Is Seidl's plan optimal for four electrons with a softened Coulomb repulsion?

On a continuous line, the unit cells from x = 0 to 12 have constant densities ρ = A 0.1, B 0.2, C 0.35, D 0.7, E 0.4, F 0.25, G 0.25, H 0.4, J 0.7, K 0.35, L 0.2, M 0.1. Pairs at distance d repel with w = 1/√(d² + 4). V is the least mean repulsion of any plan, a joint distribution of the 4 positions with density ρ.

Bounds on V are rounded outwards (lower ones down, upper ones up), and percentages come from the printed numbers. Numbers after “at least” are rounded down, and those after “within” up, as is the constant κ.

With ∫xρ = 24 and ∫x²ρ ≈ 177.73, the mean d² of a pair is at most (2/3)(177.73 − 576/4) ≈ 22.5, which would need a fixed centre of mass. As w is falling and convex in d², V ≥ 1.165.

The running totals of ρ are 0.1, 0.3, 0.65, 1.35, 1.75, 2, 2.25, 2.65, 3.35, 3.7, 3.9, 4. Seidl's plan puts particles where they reach t, t + 1, t + 2 and t + 3, for t uniform in (0, 1), moving linearly through
t | positions | repulsion, at the unrounded positions
0 | 0, 3.5, 6, 8.5 | 1.331
0.1 | 1, 3.64, 6.4, 8.64 | 1.414
0.25 | 1.75, 3.86, 7, 8.86 | 1.478
0.3 | 2, 3.93, 7.13, 8.93 | 1.503
0.35 | 2.14, 4, 7.25, 9 | 1.513
0.65 | 3, 4.75, 8, 9.86 | 1.513
0.7 | 3.07, 4.88, 8.07, 10 | 1.503
0.75 | 3.14, 5, 8.14, 10.25 | 1.478
0.9 | 3.36, 5.6, 8.36, 11 | 1.414
1 | 3.5, 6, 8.5, 12 | 1.331
Integrating over t gives V ≤ 1.46115. The plan would be optimal if w were convex in d, but w is concave below d ≈ 1.41. The tangent at d = 2.55 stays under w down to 0, and using it on that stretch makes w convex and gives V ≥ 1.45350. The two differ because neighbours come within 1.75.

A plan on cell centres becomes a continuous one, with the same distances, when all particles slide together across their cells. This one gives V ≤ 1.483:
probability | cells | d | repulsion, rounded
0.1 | ADGJ | 3, 6, 8, 3, 5, 2 | 0.277 + 0.158 + 0.121 + 0.277 + 0.186 + 0.354 = 1.373
0.15 | BDGJ | 2, 5, 7, 3, 5, 2 | 0.354 + 0.186 + 0.137 + 0.277 + 0.186 + 0.354 = 1.494
0.05 | BEHK | 3, 6, 8, 3, 5, 2 | 0.277 + 0.158 + 0.121 + 0.277 + 0.186 + 0.354 = 1.373
0.2 | CEHK | 2, 5, 7, 3, 5, 2 | 0.354 + 0.186 + 0.137 + 0.277 + 0.186 + 0.354 = 1.494
0.05 | CEHL | 2, 5, 8, 3, 6, 3 | 0.354 + 0.186 + 0.121 + 0.277 + 0.158 + 0.277 = 1.373
0.1 | CEJJ | 2, 6, 6, 4, 4, 0 | 0.354 + 0.158 + 0.158 + 0.224 + 0.224 + 0.500 = 1.618
0.1 | DDHK | 0, 4, 6, 4, 6, 2 | 0.500 + 0.224 + 0.158 + 0.224 + 0.158 + 0.354 = 1.618
0.15 | DFJL | 2, 5, 7, 3, 5, 2 | 0.354 + 0.186 + 0.137 + 0.277 + 0.186 + 0.354 = 1.494
0.1 | DFJM | 2, 5, 8, 3, 6, 3 | 0.354 + 0.186 + 0.121 + 0.277 + 0.158 + 0.277 = 1.373

For a lower bound, take any plan and round each coordinate up or down at random, independently and without bias, to a mesh of spacing h. That adds a variance of h²/6 on average, so if w″ ≤ κ the repulsion rises by at most κh²/6 for each pair, or κh² in all. Here w″ peaks at d² = 6, and κ = 0.0253 suffices. Whatever the plan, each cell's weight goes equally to its ends, giving node occupations m. So for any potential u on the nodes, the rounded plan costs at least the mesh bound, Σmu + min(repulsion − Σu), minimized over all their configurations. For h = 1, with an optimal u rounded:
x = 0, 1, 2, 3, 4, 5, 6, 7, 8, 9, 10, 11, 12: m = 0.05, 0.15, 0.275, 0.525, 0.55, 0.325, 0.25, 0.325, 0.55, 0.525, 0.275, 0.15, 0.05; u = 0, 0.094, 0.214, 0.356, 0.467, 0.455, 0.483, 0.455, 0.467, 0.417, 0.275, 0.156, 0.061
Rounded down, Σmu is 1.5110 and the minimum is −0.0611, with particles at 3, 6, 8 and 11.

Finer meshes, with upper bounds from sliding plans across cells of side h (the best of which stands for V in gap/V), give
h | nodes | mesh bound | κh², rounded up | V ≥ | V ≤ | gap/V | time
1 | 13 | 1.449 | 0.026 | 1.423 | 1.483 | 4.1% | 0.01 s
1/2 | 25 | 1.4617 | 0.0064 | 1.4553 | 1.4646 | 0.64% | 0.03 s
1/4 | 49 | 1.46125 | 0.00159 | 1.45966 | 1.46194 | 0.16% | 0.2 s
1/8 | 97 | 1.46107 | 0.00040 | 1.46067 | 1.46134 | 0.046% | 2 s

The best of these bounds are 1.46067 ≤ V ≤ 1.46115, so Seidl's plan is within 0.033%, but not proved optimal. Changing the range in w = 1/√(d² + s), and taking the better of the mesh h = 1/8 and the bounds from Seidl's plan:
s | V ≥ | V ≤ | Seidl's plan | which is
0.25 | 1.7937 | 1.7938 | 1.7938 | optimal, as the tangent at d = 0.64 leaves w unchanged at all its distances
1 | 1.7016 | 1.7017 | 1.7017 | optimal, as the tangent at d = 1.28 leaves w unchanged at all its distances
9 | 1.23915 | 1.23942 | 1.24248 | too high by at least 0.24%
36 | 0.81599 | 0.81606 | 0.82174 | too high by at least 0.69%